# One sum-of-squares proof for a whole range of a parameter: the π electrons of the molecule B1=CB1 with its B1–C bond stretched to 1.80 Å

The molecule CH₂B₂ (SMILES B1=CB1, with its heavy atoms numbered from the left), with its B1–C bond stretched from 1.39 to 1.80 Å. Bond lengths in Å: C–B3 1.50; B1–B3 1.56. We keep 2 electrons in 3 localized RHF/cc-pVDZ orbitals, and freeze the other 16. Filled in the mean field: 1 = π(B1–C–B3). Empty: 2 = π*(B1–C), 3 = π*(C–B3). Only the repulsion integrals that round to at least 20 millihartree in size are kept, and the mean field of the others is included in h.

H = Σ h_pq E_pq + ½ Σ (pq|rs) (E_pq E_rs − δ_qr E_ps), where E_pq = a†_p↑ a_q↑ + a†_p↓ a_q↓. It is defined by these rounded integrals, in units of 10 millihartree, with h_pq = h_qp and (pq|rs) = (qp|rs) = (rs|pq). Any others are zero.
h11 = −74, h22 = −45, h33 = −41, h12 = 4, h13 = −3, h23 = 7
(11|11) = 38, (11|22) = 34, (11|33) = 37, (22|22) = 42, (22|33) = 31, (33|33) = 44
(12|12) = 8, (13|13) = 9, (23|23) = 4
(11|12) = −4, (11|13) = 3, (11|23) = −2, (22|12) = 5, (22|13) = 3, (33|12) = −6, (33|13) = −2
(12|13) = −2, (12|23) = 3, (13|23) = −5

Bounds in tables are rounded outwards, and gaps and percentages come from the printed numbers. Means, estimates and other approximate numbers below are rounded one at a time, so a list of them can miss its exact total in the last digit, and one that shows as zero may just be small.

Write E12 for E_pq with p = 1 and q = 2, n1 = E11, T12 = E12 + E21 and d1 = n1 (n1 − 1)/2. Consider H + λW for 0 ≤ λ ≤ 1, with
W = −38 − 36 n1 + 15 n2 + 24 n3 + 5 T23 − H
At λ = 1 this replaces H by its spin-averaged Fock operator, with a constant that keeps the mean-field energy fixed. Perturbation theory follows this path backwards, starting at λ = 1 and switching the correlation on. Let E(λ) be the lowest energy of 2 electrons in a singlet. Bounds on a grid of values give only the chords between them. The aim is a curved lower bound for every λ at once, by interpolating between sums of squares for the two ends.

## The matrices

Use these orthogonal configurations, where |↑↓0⟩ means a†_1↑ a†_2↓ acting on the vacuum, and so on:
φ1 = |200⟩
φ2 = |↑↓0⟩ − |↓↑0⟩
φ3 = |↑0↓⟩ − |↓0↑⟩
φ4 = |020⟩
φ5 = |0↑↓⟩ − |0↓↑⟩
φ6 = |002⟩
Their squared norms form the diagonal matrix G = (1, 2, 2, 1, 2, 1). Measure all energies from −110. The lower triangle of ⟨φi|H + 110|φj⟩, which we now call H, is
φ1: 0
φ2: 0, 66
φ3: 0, 6, 82
φ4: 8, 18, 6, 62
φ5: −4, 6, −14, 14, 118
φ6: 9, −10, −10, 4, 14, 72
and that of ⟨φi|W|φj⟩ is
φ1: 0
φ2: 0, 36
φ3: 0, 4, 38
φ4: −8, −18, −6, 40
φ5: 4, −6, 14, −4, 104
φ6: −9, 10, 10, −4, −4, 48

## Upper bounds

Any fixed vector x of coefficients has an energy that is linear in λ, and so gives an upper bound for every λ. Diagonalize numerically at the start, the middle and the end, and scale and round each ground state:
x = (100, 1, 0, −13, 6, −12) gives E(λ) ≤ (−25148 + 64760 λ)/10387 ≈ −2.42 + 6.23 λ
x = (100, 0, 0, −5, 2, −5) gives E(λ) ≤ (−15138 + 21176 λ)/10058 ≈ −1.51 + 2.11 λ
x = (1, 0, 0, 0, 0, 0) gives E(λ) ≤ 0

## The two ends, and the chord

A symmetric matrix is a sum of squares if Gaussian elimination meets only positive pivots, since each step completes one square. Take energies just under the computed ones at the ends, and lower them by small margins that are chosen later:
M = H + 2.46 G has pivots of about 2.5, 71, 86, 34, 93 and 2.4.
N = H + W + 0.03 G has pivots of about 0.030, 102, 119, 102, 221 and 120.
So (1 − λ) M + λ N is a sum of squares too, and E(λ) ≥ −2.46 + 2.43 λ. This says that E is concave. At λ = ½ the chord is about 0.80 below the upper bound, with both rounded outwards as in the table at the end, so there may be room to add κ λ(1 − λ), with κ up to about 3.20.

## Adding a curvature

Multiplying the linear terms by (1 − λ) + λ = 1 gives
(1 − λ) M + λ N − κ λ(1 − λ) G = (1 − λ)² M + λ² N + λ(1 − λ)(M + N − κG).
So it is enough that M + N − κG be positive. But M + N is twice the matrix at λ = ½, measured from the chord, so this allows only about half the room. Here and below, we find the largest κ that works by diagonalizing numerically, and round it down. With κ = 1.58 its pivots are about 0.91, 170, 202, 93, 286 and 1.4.

## Interpolating inside the squares

The other half is lost because (1 − λ)² M + λ² N doesn't vanish on the ground state at λ. Let A and B be the square roots (G^(−½) M G^(−½))^½ G^½ and (G^(−½) N G^(−½))^½ G^½, so that AᵀA = M and BᵀB = N. A nearly annihilates the first ground state and B the last, so if those states are similar, A and B map a state in between to nearly opposite vectors, and C = (1 − λ) A + λ B nearly annihilates it. For any A and B, the matrix above equals
CᵀC + (1 − λ)² (M − AᵀA) + λ² (N − BᵀB) + λ(1 − λ)(M + N − AᵀB − BᵀA − κG).
To leave room for rounding them to one decimal, use M − 0.03 G and N − 0.02 G under the square roots, and multiply A by 0.9 and B by 0.97. Those multiples of G are the margins. To find them and the two factors, we back off in small steps until M − AᵀA and N − BᵀB are positive. We keep the first choice that works, which need not give the best bound. The rows of A are then
(0.3, −0.1, 0, 0.9, −0.6, 0.9)
(0, 7.4, 0.3, 0.8, 0.3, −0.5)
(0, 0.3, 8.3, 0.3, −0.6, −0.4)
(0.9, 1.2, 0.4, 7.1, 0.8, 0.2)
(−0.5, 0.3, −0.6, 0.6, 9.9, 0.6)
(0.9, −0.6, −0.6, 0.2, 0.8, 7.7)
and those of B are
(0.1, 0, 0, 0, 0, 0)
(0, 9.8, 0.5, 0, 0, 0)
(0, 0.5, 10.6, 0, 0, 0)
(0, 0, 0, 9.8, 0.5, 0)
(0, 0, 0, 0.3, 14.4, 0.3)
(0, 0, 0, 0, 0.5, 10.6)

M − AᵀA has pivots of about 0.50, 14, 17, 6.3, 20 and 0.25, and N − BᵀB of about 0.020, 5.8, 7.4, 5.9, 14 and 7.6. The lower triangle of M + N − AᵀB − BᵀA is
φ1: 2.43
φ2: 0.01, 27.64
φ3: 0, 2.03, 30.72
φ4: −0.76, −1.84, −1.32, 26.97
φ5: 2.36, −1.26, 0.95, 0.9, 58.26
φ6: −0.48, 1.37, 1.03, −0.44, −0.04, 30.89
Subtracting κG with κ = 2.29 leaves pivots of about 0.14, 23, 26, 20, 4.6 and 4.6. That is 72% of the room.

## Result

All the pivots' signs were checked in exact arithmetic, so for every λ from 0 to 1 it is proved that, measured from −110,
E(λ) ≥ −2.46 + 2.43 λ + 2.29 λ(1 − λ).
The table compares this with the best of the three upper bounds, and with diagonalizing in floating point, which isn't part of the proof.

| λ | chord | lower bound | upper bound | computed E |
| --- | --- | --- | --- | --- |
| 0 | −2.46 | −2.46 | −2.42 | −2.42 |
| 0.25 | −1.86 | −1.43 | −0.97 | −1.17 |
| 0.5 | −1.25 | −0.68 | −0.45 | −0.45 |
| 0.75 | −0.64 | −0.21 | 0.00 | −0.10 |
| 1 | −0.03 | −0.03 | 0.00 | 0.00 |

# The same method for the out-of-plane π electrons of the molecule B1=CB1 with its B1–C bond stretched to 2.20 Å

The molecule CH₂B₂ (SMILES B1=CB1, with its heavy atoms numbered from the left), with its B1–C bond stretched from 1.39 to 2.20 Å. Bond lengths in Å: C–B3 1.37. We keep 2 electrons in 3 localized RHF/cc-pVDZ orbitals, and freeze the other 16. Filled in the mean field: 1 = π(C–B3). Empty: 2 = p(B1), 3 = π*(C–B3). Only the repulsion integrals that round to at least 20 millihartree in size are kept, and the mean field of the others is included in h.

H = Σ h_pq E_pq + ½ Σ (pq|rs) (E_pq E_rs − δ_qr E_ps), where E_pq = a†_p↑ a_q↑ + a†_p↓ a_q↓. It is defined by these rounded integrals, in units of 10 millihartree, with h_pq = h_qp and (pq|rs) = (qp|rs) = (rs|pq). Any others are zero.
h11 = −79, h22 = −39, h33 = −43, h12 = 5, h13 = −4, h23 = 10
(11|11) = 42, (11|22) = 28, (11|33) = 41, (22|22) = 46, (22|33) = 27, (33|33) = 45
(12|12) = 4, (13|13) = 10, (23|23) = 2
(11|12) = −5, (11|13) = 4, (11|23) = −2, (22|12) = 6, (22|23) = 2, (33|12) = −5
(12|13) = −2, (13|23) = −4

Consider H + λW for 0 ≤ λ ≤ 1, with
W = −42 − 37 n1 + 13 n2 + 29 n3 + 8 T23 − H
At λ = 1 this replaces H by its spin-averaged Fock operator, with a constant that keeps the mean-field energy fixed. Perturbation theory follows this path backwards, starting at λ = 1 and switching the correlation on. Let E(λ) be the lowest energy of 2 electrons in a singlet.

## The matrices

Use these orthogonal configurations, where |↑↓0⟩ means a†_1↑ a†_2↓ acting on the vacuum, and so on:
φ1 = |200⟩
φ2 = |↑↓0⟩ − |↓↑0⟩
φ3 = |↑0↓⟩ − |↓0↑⟩
φ4 = |020⟩
φ5 = |0↑↓⟩ − |0↓↑⟩
φ6 = |002⟩
Their squared norms form the diagonal matrix G = (1, 2, 2, 1, 2, 1). Measure all energies from −116. The lower triangle of ⟨φi|H + 116|φj⟩, which we now call H, is
φ1: 0
φ2: 0, 60
φ3: 0, 12, 90
φ4: 4, 22, 0, 84
φ5: −4, −8, −8, 24, 126
φ6: 10, −8, −8, 2, 20, 75
and that of ⟨φi|W|φj⟩ is
φ1: 0
φ2: 0, 40
φ3: 0, 4, 42
φ4: −4, −22, 0, 16
φ5: 4, 8, 8, −8, 106
φ6: −10, 8, 8, −2, −4, 57

## Upper bounds

Diagonalize numerically at the start, the middle and the end, and scale and round each ground state:
x = (100, 1, −1, −7, 7, −14) gives E(λ) ≤ (−20272 + 57908 λ)/10347 ≈ −1.96 + 5.60 λ
x = (100, 0, 0, −3, 2, −5) gives E(λ) ≤ (−11493 + 16109 λ)/10042 ≈ −1.14 + 1.60 λ
x = (1, 0, 0, 0, 0, 0) gives E(λ) ≤ 0

## The two ends, and the chord

Take energies just under the computed ones at the ends, and lower them by small margins that are chosen later:
M = H + 2.02 G has pivots of about 2.0, 64, 92, 70, 104 and 2.5.
N = H + W + 0.03 G has pivots of about 0.030, 100, 130, 100, 230 and 131.
So (1 − λ) M + λ N is a sum of squares too, and E(λ) ≥ −2.02 + 1.99 λ. At λ = ½ the chord is about 0.69 below the upper bound, with both rounded outwards as in the table at the end, so there may be room to add κ λ(1 − λ), with κ up to about 2.76.

## Adding a curvature

Multiplying the linear terms by (1 − λ) + λ = 1 gives
(1 − λ) M + λ N − κ λ(1 − λ) G = (1 − λ)² M + λ² N + λ(1 − λ)(M + N − κG).
So it is enough that M + N − κG be positive. With κ = 1.35 its pivots are about 0.70, 161, 219, 159, 310 and 3.6.

## Interpolating inside the squares

Let A and B be the square roots (G^(−½) M G^(−½))^½ G^½ and (G^(−½) N G^(−½))^½ G^½, so that AᵀA = M and BᵀB = N.
To leave room for rounding them to one decimal, use M − 0.05 G and N − 0.02 G under the square roots, and multiply A by 0.9 and B by 0.97. The rows of A are then
(0.3, −0.1, 0.1, 0.4, −0.7, 1.1)
(0, 7, 0.6, 1, −0.4, −0.3)
(0, 0.6, 8.7, 0, −0.3, −0.3)
(0.4, 1.4, 0, 8.2, 1.3, 0)
(−0.5, −0.4, −0.3, 0.9, 10.1, 0.8)
(1.1, −0.5, −0.4, 0, 1.1, 7.8)
and those of B are
(0.1, 0, 0, 0, 0, 0)
(0, 9.7, 0.7, 0, 0, 0)
(0, 0.7, 11.1, 0, 0, 0)
(0, 0, 0, 9.7, 0.7, 0)
(0, 0, 0, 0.5, 14.7, 0.5)
(0, 0, 0, 0, 0.7, 11.1)

M − AᵀA has pivots of about 0.31, 12, 17, 11, 18 and 0.85, and N − BᵀB of about 0.020, 5.5, 8.0, 5.7, 14 and 8.5. The lower triangle of M + N − AᵀB − BᵀA is
φ1: 1.99
φ2: 0.01, 27.46
φ3: −0.01, 4.53, 32.12
φ4: 0.33, −1.08, −0.55, 26.07
φ5: 2.37, 1.34, 0.3, 3.37, 61.8
φ6: −2.07, 0.87, 0.13, 1.15, 1.52, 35.09
Subtracting κG with κ = 1.75 leaves pivots of about 0.24, 24, 28, 24, 35 and 1.0. That is 63% of the room.

## Result

All the pivots' signs were checked in exact arithmetic, so for every λ from 0 to 1 it is proved that, measured from −116,
E(λ) ≥ −2.02 + 1.99 λ + 1.75 λ(1 − λ).
The table compares this with the best of the three upper bounds, and with diagonalizing in floating point, which isn't part of the proof.

| λ | chord | lower bound | upper bound | computed E |
| --- | --- | --- | --- | --- |
| 0 | −2.02 | −2.02 | −1.95 | −1.97 |
| 0.25 | −1.53 | −1.20 | −0.74 | −0.91 |
| 0.5 | −1.03 | −0.59 | −0.34 | −0.35 |
| 0.75 | −0.53 | −0.20 | 0.00 | −0.08 |
| 1 | −0.03 | −0.03 | 0.00 | 0.00 |

# The same method for 6 electrons in 4 orbitals of formaldonitrone with its C–N bond stretched to 1.45 Å

Formaldonitrone (CH₃NO, SMILES C=[NH+][O-]), with its C–N bond stretched from 1.29 to 1.45 Å. Bond lengths in Å: N–O 1.24. We keep 6 electrons in 4 localized RHF/cc-pVDZ orbitals, and freeze the other 18. Filled in the mean field: 1 = s(O), 2 = π(C–N), 3 = p(O). Empty: 4 = π*(C–N–O). Only the repulsion integrals that round to at least 30 millihartree in size are kept, and the mean field of the others is included in h.

H = Σ h_pq E_pq + ½ Σ (pq|rs) (E_pq E_rs − δ_qr E_ps), where E_pq = a†_p↑ a_q↑ + a†_p↓ a_q↓. It is defined by these rounded integrals, in units of 10 millihartree, with h_pq = h_qp and (pq|rs) = (qp|rs) = (rs|pq). Any others are zero.
h11 = −350, h22 = −206, h33 = −287, h44 = −202, h23 = −24, h24 = 29, h34 = −40
(11|11) = 86, (11|22) = 26, (11|33) = 64, (11|44) = 37, (22|22) = 47, (22|33) = 32, (22|44) = 45, (33|33) = 62, (33|44) = 40, (44|44) = 47
(13|13) = 10, (14|14) = 3, (23|23) = 3, (24|24) = 14, (34|34) = 11
(11|23) = 3, (11|24) = −6, (11|34) = 20, (22|24) = −4, (22|34) = −7, (33|23) = 4, (33|24) = −6, (33|34) = 14, (44|24) = −4, (44|34) = −3
(13|14) = 6, (23|24) = −6

Consider H + λW for 0 ≤ λ ≤ 1, with
W = −657 − 94 n1 − 46 n2 − 46 n3 + 14 n4 − 14 T23 + T24 − H
At λ = 1 this replaces H by its spin-averaged Fock operator, with a constant that keeps the mean-field energy fixed. Perturbation theory follows this path backwards, starting at λ = 1 and switching the correlation on. Let E(λ) be the lowest energy of 6 electrons in a singlet with the symmetry of the configurations below, which H and W don't connect to any others.

## The matrices

Use these orthogonal configurations, where |22↑↓⟩ means a†_1↑ a†_1↓ a†_2↑ a†_2↓ a†_3↑ a†_4↓ acting on the vacuum, and so on:
φ1 = |2220⟩
φ2 = |22↑↓⟩ − |22↓↑⟩
φ3 = |2202⟩
φ4 = |2↑2↓⟩ − |2↓2↑⟩
φ5 = |2↑↓2⟩ − |2↓↑2⟩
φ6 = |2022⟩
φ7 = |0222⟩
Their squared norms form the diagonal matrix G = (1, 2, 1, 2, 2, 1, 1). Measure all energies from −1029. The lower triangle of ⟨φi|H + 1029|φj⟩, which we now call H, is
φ1: 0
φ2: 0, 84
φ3: 11, −34, 91
φ4: 2, 28, 0, 86
φ5: 0, −6, −36, −20, 114
φ6: 14, 12, 3, 2, −28, 62
φ7: 3, −12, 10, 0, 0, 0, 207
and that of ⟨φi|W|φj⟩ is
φ1: 0
φ2: 0, 36
φ3: −11, 34, 29
φ4: 0, 0, 0, 34
φ5: 0, 4, 8, 20, 126
φ6: −14, −12, −3, 0, 0, 58
φ7: −3, 12, −10, 0, 0, 0, 9

## Upper bounds

Diagonalize numerically at the start, the middle and the end, and scale and round each ground state:
x = (100, −2, −15, −3, −10, −24, −1) gives E(λ) ≤ (−56628 + 156028 λ)/11028 ≈ −5.13 + 14.15 λ
x = (50, 0, −3, −1, −1, −4, 0) gives E(λ) ≤ (−7481 + 10265 λ)/2529 ≈ −2.96 + 4.06 λ
x = (50, 0, 0, −1, 0, 0, 0) gives E(λ) ≤ (−114 + 34 λ)/2502 ≈ −0.05 + 0.01 λ

## The two ends, and the chord

Take energies just under the computed ones at the ends, and lower them by small margins that are chosen later:
M = H + 5.17 G has pivots of about 5.2, 94, 61, 87, 97, 0.85 and 150.
N = H + W + 0.06 G has pivots of about 0.060, 120, 120, 47, 234, 117 and 216.
So (1 − λ) M + λ N is a sum of squares too, and E(λ) ≥ −5.17 + 5.11 λ. At λ = ½ the chord is about 1.70 below the upper bound, with both rounded outwards as in the table at the end, so there may be room to add κ λ(1 − λ), with κ up to about 6.80.

## Adding a curvature

Multiplying the linear terms by (1 − λ) + λ = 1 gives
(1 − λ) M + λ N − κ λ(1 − λ) G = (1 − λ)² M + λ² N + λ(1 − λ)(M + N − κG).
So it is enough that M + N − κG be positive. With κ = 3.35 its pivots are about 1.9, 208, 143, 185, 324, 2.1 and 12.

## Interpolating inside the squares

Let A and B be the square roots (G^(−½) M G^(−½))^½ G^½ and (G^(−½) N G^(−½))^½ G^½, so that AᵀA = M and BᵀB = N.
To leave room for rounding them to one decimal, use M − 0.03 G and N − 0.02 G under the square roots, and multiply A by 0.94 and B by 0.97. The rows of A are then
(0.7, 0.2, 1.1, 0.3, 0.7, 1.6, 0.2)
(0.1, 8.7, −1.4, 1.4, −0.4, 0.5, −0.4)
(1.1, −2, 8.9, 0, −2.1, 0, 0.4)
(0.2, 1.4, 0, 9.1, −0.9, 0, 0)
(0.5, −0.4, −1.5, −0.9, 10, −1.3, 0)
(1.6, 0.7, 0, 0, −1.8, 7.4, 0)
(0.2, −0.5, 0.4, 0, 0, 0, 13.7)
and those of B are
(0.1, 0, 0, 0.3, 0, 0, 0)
(0, 10.6, 0, 1.2, −0.1, 0, 0)
(0, 0, 10.6, 0, −1.2, 0, 0)
(0.2, 1.2, 0, 10.6, 0, 0.1, 0)
(0, −0.1, −0.9, 0, 14.9, −0.9, 0)
(0, 0, 0, 0.1, −1.2, 10.6, 0)
(0, 0, 0, 0, 0, 0, 14.3)

M − AᵀA has pivots of about 0.57, 12, 6.6, 9.9, 13, 0.14 and 11, and N − BᵀB of about 0.010, 0.55, 6.9, 2.0, 13, 4.3 and 12. The lower triangle of M + N − AᵀB − BᵀA is
φ1: 5.01
φ2: −1.55, 26.58
φ3: −0.32, 1.53, 24.85
φ4: −0.46, 4.74, 0.54, 20
φ5: −4.09, 3.59, 0.15, 3.54, 57.02
φ6: −2.69, −1.35, 0.48, 0.46, 0.47, 28.01
φ7: 0.12, −0.61, 0.04, 0.42, 0.44, 0, 36.41
Subtracting κG with κ = 4.25 leaves pivots of about 0.76, 15, 20, 10, 24, 0.15 and 28. That is 63% of the room.

## Result

All the pivots' signs were checked in exact arithmetic, so for every λ from 0 to 1 it is proved that, measured from −1029,
E(λ) ≥ −5.17 + 5.11 λ + 4.25 λ(1 − λ).
The table compares this with the best of the three upper bounds, and with diagonalizing in floating point, which isn't part of the proof.

| λ | chord | lower bound | upper bound | computed E |
| --- | --- | --- | --- | --- |
| 0 | −5.17 | −5.17 | −5.13 | −5.14 |
| 0.25 | −3.90 | −3.10 | −1.94 | −2.42 |
| 0.5 | −2.62 | −1.56 | −0.92 | −0.94 |
| 0.75 | −1.34 | −0.55 | −0.03 | −0.23 |
| 1 | −0.06 | −0.06 | −0.03 | −0.04 |

# The same method for 6 electrons in 4 orbitals of formaldonitrone with its C–N bond stretched to 1.70 Å

Formaldonitrone (CH₃NO, SMILES C=[NH+][O-]), with its C–N bond stretched from 1.29 to 1.70 Å. Bond lengths in Å: N–O 1.24. We keep 6 electrons in 4 localized RHF/cc-pVDZ orbitals, and freeze the other 18. Filled in the mean field: 1 = s(O), 2 = π(C–N), 3 = π(N–O). Empty: 4 = π*(C–N–O). Only the repulsion integrals that round to at least 30 millihartree in size are kept, and the mean field of the others is included in h.

H = Σ h_pq E_pq + ½ Σ (pq|rs) (E_pq E_rs − δ_qr E_ps), where E_pq = a†_p↑ a_q↑ + a†_p↓ a_q↓. It is defined by these rounded integrals, in units of 10 millihartree, with h_pq = h_qp and (pq|rs) = (qp|rs) = (rs|pq). Any others are zero.
h11 = −345, h22 = −182, h33 = −283, h44 = −211, h23 = −13, h24 = 36, h34 = −38
(11|11) = 86, (11|22) = 23, (11|33) = 61, (11|44) = 41, (22|22) = 43, (22|33) = 30, (22|44) = 40, (33|33) = 59, (33|44) = 45, (44|44) = 47
(13|13) = 9, (14|14) = 4, (23|23) = 4, (24|24) = 13, (34|34) = 13
(11|24) = −9, (11|34) = 21, (22|34) = −8, (33|24) = −11, (33|34) = 12, (44|23) = 3, (44|24) = −6
(13|14) = 6, (23|24) = −6, (23|34) = −3

Consider H + λW for 0 ≤ λ ≤ 1, with
W = −618 − 100 n1 − 37 n2 − 55 n3 + 11 n4 − 13 T23 − T24 − H
At λ = 1 this replaces H by its spin-averaged Fock operator, with a constant that keeps the mean-field energy fixed. Perturbation theory follows this path backwards, starting at λ = 1 and switching the correlation on. Let E(λ) be the lowest energy of 6 electrons in a singlet with the symmetry of the configurations below, which H and W don't connect to any others.

## The matrices

Use these orthogonal configurations, where |22↑↓⟩ means a†_1↑ a†_1↓ a†_2↑ a†_2↓ a†_3↑ a†_4↓ acting on the vacuum, and so on:
φ1 = |2220⟩
φ2 = |22↑↓⟩ − |22↓↑⟩
φ3 = |2202⟩
φ4 = |2↑2↓⟩ − |2↓2↑⟩
φ5 = |2↑↓2⟩ − |2↓↑2⟩
φ6 = |2022⟩
φ7 = |0222⟩
Their squared norms form the diagonal matrix G = (1, 2, 1, 2, 2, 1, 1). Measure all energies from −1002. The lower triangle of ⟨φi|H + 1002|φj⟩, which we now call H, is
φ1: 0
φ2: 0, 94
φ3: 13, −24, 84
φ4: −2, 20, 6, 68
φ5: 0, −14, −14, −28, 102
φ6: 13, 12, 4, −14, −14, 52
φ7: 4, −12, 9, 0, 0, 0, 199
and that of ⟨φi|W|φj⟩ is
φ1: 0
φ2: 0, 38
φ3: −13, 24, 48
φ4: 0, 6, −6, 28
φ5: 0, 16, −12, 28, 126
φ6: −13, −12, −4, 12, −12, 44
φ7: −4, 12, −9, 0, 0, 0, 23

## Upper bounds

Diagonalize numerically at the start, the middle and the end, and scale and round each ground state:
x = (100, −1, −14, −2, −5, −23, −1) gives E(λ) ≤ (−53181 + 127395 λ)/10786 ≈ −4.93 + 11.81 λ
x = (100, −1, −6, 2, −2, −9, −1) gives E(λ) ≤ (−32339 + 44133 λ)/10136 ≈ −3.19 + 4.35 λ
x = (50, 0, 0, 1, 0, 0, 0) gives E(λ) ≤ (−132 + 28 λ)/2502 ≈ −0.05 + 0.01 λ

## The two ends, and the chord

Take energies just under the computed ones at the ends, and lower them by small margins that are chosen later:
M = H + 4.97 G has pivots of about 5.0, 104, 49, 68, 98, 1.3 and 97.
N = H + W + 0.07 G has pivots of about 0.070, 132, 132, 34, 223, 93 and 222.
So (1 − λ) M + λ N is a sum of squares too, and E(λ) ≥ −4.97 + 4.9 λ. At λ = ½ the chord is about 1.51 below the upper bound, with both rounded outwards as in the table at the end, so there may be room to add κ λ(1 − λ), with κ up to about 6.04.

## Adding a curvature

Multiplying the linear terms by (1 − λ) + λ = 1 gives
(1 − λ) M + λ N − κ λ(1 − λ) G = (1 − λ)² M + λ² N + λ(1 − λ)(M + N − κG).
So it is enough that M + N − κG be positive. With κ = 3 its pivots are about 2.0, 230, 133, 141, 319, 4.0 and 28.

## Interpolating inside the squares

Let A and B be the square roots (G^(−½) M G^(−½))^½ G^½ and (G^(−½) N G^(−½))^½ G^½, so that AᵀA = M and BᵀB = N.
To leave room for rounding them to one decimal, use M − 0.03 G and N − 0.02 G under the square roots, and multiply A by 0.9 and B by 0.97. The rows of A are then
(0.6, 0.1, 1.2, 0, 0.3, 1.5, 0.2)
(0.1, 8.9, −1, 1, −0.6, 0.6, −0.3)
(1.2, −1.4, 8.3, 0.4, −0.8, 0.1, 0.3)
(0, 1, 0.3, 7.7, −1.3, −0.8, 0)
(0.2, −0.6, −0.6, −1.3, 9.3, −0.7, 0)
(1.5, 0.8, 0.1, −1.1, −0.9, 6.5, 0)
(0.2, −0.5, 0.3, 0, 0, 0, 12.8)
and those of B are
(0.1, 0, 0, −0.3, 0, 0, 0)
(0, 11.1, 0, 1.2, 0.1, 0, 0)
(0, 0, 11.1, 0, −1.1, 0, 0)
(−0.2, 1.2, 0, 9.4, 0, −0.1, 0)
(0, 0.1, −0.8, 0, 14.6, −0.9, 0)
(0, 0, 0, −0.1, −1.2, 9.5, 0)
(0, 0, 0, 0, 0, 0, 14.5)

M − AᵀA has pivots of about 0.83, 20, 10, 12, 19, 0.51 and 16, and N − BᵀB of about 0.020, 4.6, 8.2, 4.5, 12, 4.6 and 12. The lower triangle of M + N − AᵀB − BᵀA is
φ1: 4.92
φ2: −0.94, 36.22
φ3: −0.22, 1.86, 35.82
φ4: −2.25, 5.82, −0.73, 26.7
φ5: −0.1, 2.58, −5.57, 2.94, 64.72
φ6: −1.38, −1.67, 0.87, 1.95, −5.14, 28.12
φ7: 1.08, −1.42, 1.32, 0.42, 0.36, 0, 54.84
Subtracting κG with κ = 4.54 leaves pivots of about 0.38, 25, 31, 4.2, 53, 8.4 and 11. That is 75% of the room.

## Result

All the pivots' signs were checked in exact arithmetic, so for every λ from 0 to 1 it is proved that, measured from −1002,
E(λ) ≥ −4.97 + 4.9 λ + 4.54 λ(1 − λ).
The table compares this with the best of the three upper bounds, and with diagonalizing in floating point, which isn't part of the proof.

| λ | chord | lower bound | upper bound | computed E |
| --- | --- | --- | --- | --- |
| 0 | −4.97 | −4.97 | −4.93 | −4.94 |
| 0.25 | −3.75 | −2.90 | −2.10 | −2.49 |
| 0.5 | −2.52 | −1.39 | −1.01 | −1.02 |
| 0.75 | −1.30 | −0.45 | −0.04 | −0.26 |
| 1 | −0.07 | −0.07 | −0.04 | −0.04 |

# The same method for one N–O π bond and two lone pairs of formaldonitrone with its C–N bond stretched to 2.00 Å

Formaldonitrone (CH₃NO, SMILES C=[NH+][O-]), with its C–N bond stretched from 1.29 to 2.00 Å. Bond lengths in Å: N–O 1.24. We keep 6 electrons in 4 localized RHF/cc-pVDZ orbitals, and freeze the other 18. Filled in the mean field: 1 = s(O), 2 = p(C), 3 = π(N–O). Empty: 4 = π*(N–O). Only the repulsion integrals that round to at least 30 millihartree in size are kept, and the mean field of the others is included in h.

H = Σ h_pq E_pq + ½ Σ (pq|rs) (E_pq E_rs − δ_qr E_ps), where E_pq = a†_p↑ a_q↑ + a†_p↓ a_q↓. It is defined by these rounded integrals, in units of 10 millihartree, with h_pq = h_qp and (pq|rs) = (qp|rs) = (rs|pq). Any others are zero.
h11 = −335, h22 = −161, h33 = −271, h44 = −223, h23 = 8, h24 = −28, h34 = 33
(11|11) = 88, (11|22) = 20, (11|33) = 56, (11|44) = 49, (22|22) = 46, (22|33) = 23, (22|44) = 29, (33|33) = 57, (33|44) = 53, (44|44) = 53
(13|13) = 7, (14|14) = 6, (24|24) = 7, (34|34) = 17
(11|23) = −6, (11|24) = 10, (11|34) = −20, (22|24) = −8, (22|34) = 3, (33|24) = 10, (33|34) = −5, (44|24) = 9
(13|14) = −6, (23|34) = 5

Consider H + λW for 0 ≤ λ ≤ 1, with
W = −573 − 102 n1 − 29 n2 − 63 n3 + 9 n4 − 4 T23 − T24 − H
At λ = 1 this replaces H by its spin-averaged Fock operator, with a constant that keeps the mean-field energy fixed. Perturbation theory follows this path backwards, starting at λ = 1 and switching the correlation on. Let E(λ) be the lowest energy of 6 electrons in a singlet with the symmetry of the configurations below, which H and W don't connect to any others.

## The matrices

Use these orthogonal configurations, where |22↑↓⟩ means a†_1↑ a†_1↓ a†_2↑ a†_2↓ a†_3↑ a†_4↓ acting on the vacuum, and so on:
φ1 = |2220⟩
φ2 = |22↑↓⟩ − |22↓↑⟩
φ3 = |2202⟩
φ4 = |2↑2↓⟩ − |2↓2↑⟩
φ5 = |2↑↓2⟩ − |2↓↑2⟩
φ6 = |2022⟩
φ7 = |0222⟩
Their squared norms form the diagonal matrix G = (1, 2, 1, 2, 2, 1, 1). Measure all energies from −961. The lower triangle of ⟨φi|H + 961|φj⟩, which we now call H, is
φ1: 0
φ2: 0, 106
φ3: 17, 10, 76
φ4: −2, 8, −10, 46
φ5: 0, 14, −8, 6, 92
φ6: 7, 0, 0, 32, −8, 73
φ7: 6, 12, 7, 0, 0, 0, 179
and that of ⟨φi|W|φj⟩ is
φ1: 0
φ2: 0, 38
φ3: −17, −10, 68
φ4: 0, 0, 10, 30
φ5: 0, −12, 0, −6, 128
φ6: −7, 0, 0, −34, 0, 3
φ7: −6, −12, −7, 0, 0, 0, 43

## Upper bounds

Diagonalize numerically at the start, the middle and the end, and scale and round each ground state:
x = (100, 2, −21, 7, −3, −12, −3) gives E(λ) ≤ (−49773 + 128651 λ)/10718 ≈ −4.64 + 12.00 λ
x = (100, 0, −8, 4, −1, −5, −1) gives E(λ) ≤ (−30088 + 41134 λ)/10124 ≈ −2.97 + 4.06 λ
x = (50, 0, 0, 1, 0, 0, 0) gives E(λ) ≤ (−154 + 30 λ)/2502 ≈ −0.06 + 0.01 λ

## The two ends, and the chord

Take energies just under the computed ones at the ends, and lower them by small margins that are chosen later:
M = H + 4.68 G has pivots of about 4.7, 115, 18, 53, 95, 8.8 and 38.
N = H + W + 0.08 G has pivots of about 0.080, 144, 144, 26, 220, 76 and 222.
So (1 − λ) M + λ N is a sum of squares too, and E(λ) ≥ −4.68 + 4.6 λ. At λ = ½ the chord is about 1.44 below the upper bound, with both rounded outwards as in the table at the end, so there may be room to add κ λ(1 − λ), with κ up to about 5.76.

## Adding a curvature

Multiplying the linear terms by (1 − λ) + λ = 1 gives
(1 − λ) M + λ N − κ λ(1 − λ) G = (1 − λ)² M + λ² N + λ(1 − λ)(M + N − κG).
So it is enough that M + N − κG be positive. With κ = 2.86 its pivots are about 1.9, 254, 69, 107, 310, 22 and 9.4.

## Interpolating inside the squares

Let A and B be the square roots (G^(−½) M G^(−½))^½ G^½ and (G^(−½) N G^(−½))^½ G^½, so that AᵀA = M and BᵀB = N.
To leave room for rounding them to one decimal, use M − 0.03 G and N − 0.02 G under the square roots, and multiply A by 0.94 and B by 0.97. The rows of A are then
(0.5, −0.2, 1.7, −0.5, 0.2, 0.8, 0.4)
(−0.1, 10, 0.4, 0.4, 0.6, 0, 0.4)
(1.7, 0.6, 8.2, −0.6, −0.5, 0, 0.3)
(−0.3, 0.4, −0.4, 6.5, 0.4, 1.6, 0)
(0.1, 0.6, −0.4, 0.4, 9.4, −0.4, 0)
(0.8, 0, 0, 2.3, −0.5, 8.1, 0)
(0.4, 0.5, 0.3, 0, 0, 0, 12.7)
and those of B are
(0.1, 0, 0, −0.3, 0, 0, 0)
(0, 11.6, 0, 0.4, 0.1, 0, 0)
(0, 0, 11.6, 0, −0.3, 0, 0)
(−0.2, 0.4, 0, 8.4, 0, −0.1, 0)
(0, 0.1, −0.2, 0, 14.4, −0.3, 0)
(0, 0, 0, −0.1, −0.4, 8.5, 0)
(0, 0, 0, 0, 0, 0, 14.5)

M − AᵀA has pivots of about 0.63, 14, 3.1, 6.1, 9.6, 0.55 and 9.6, and N − BᵀB of about 0.030, 9.2, 9.5, 2.5, 12, 3.6 and 12. The lower triangle of M + N − AᵀB − BᵀA is
φ1: 4.54
φ2: 1.37, 27.08
φ3: −2.95, −1.28, 34.36
φ4: 0.14, 1.3, 0.75, 22.16
φ5: −0.54, −1.52, −0.14, −2.65, 49.98
φ6: 0.44, −0.38, −0.24, −1.17, 0.11, 16.14
φ7: 0.16, 0.11, −0.83, −0.04, 0.05, 0, 37.46
Subtracting κG with κ = 4.14 leaves pivots of about 0.40, 14, 2.9, 13, 35, 3.3 and 32. That is 72% of the room.

## Result

All the pivots' signs were checked in exact arithmetic, so for every λ from 0 to 1 it is proved that, measured from −961,
E(λ) ≥ −4.68 + 4.6 λ + 4.14 λ(1 − λ).
The table compares this with the best of the three upper bounds, and with diagonalizing in floating point, which isn't part of the proof.

| λ | chord | lower bound | upper bound | computed E |
| --- | --- | --- | --- | --- |
| 0 | −4.68 | −4.68 | −4.64 | −4.65 |
| 0.25 | −3.53 | −2.76 | −1.95 | −2.32 |
| 0.5 | −2.38 | −1.35 | −0.94 | −0.95 |
| 0.75 | −1.23 | −0.46 | −0.05 | −0.26 |
| 1 | −0.08 | −0.08 | −0.04 | −0.05 |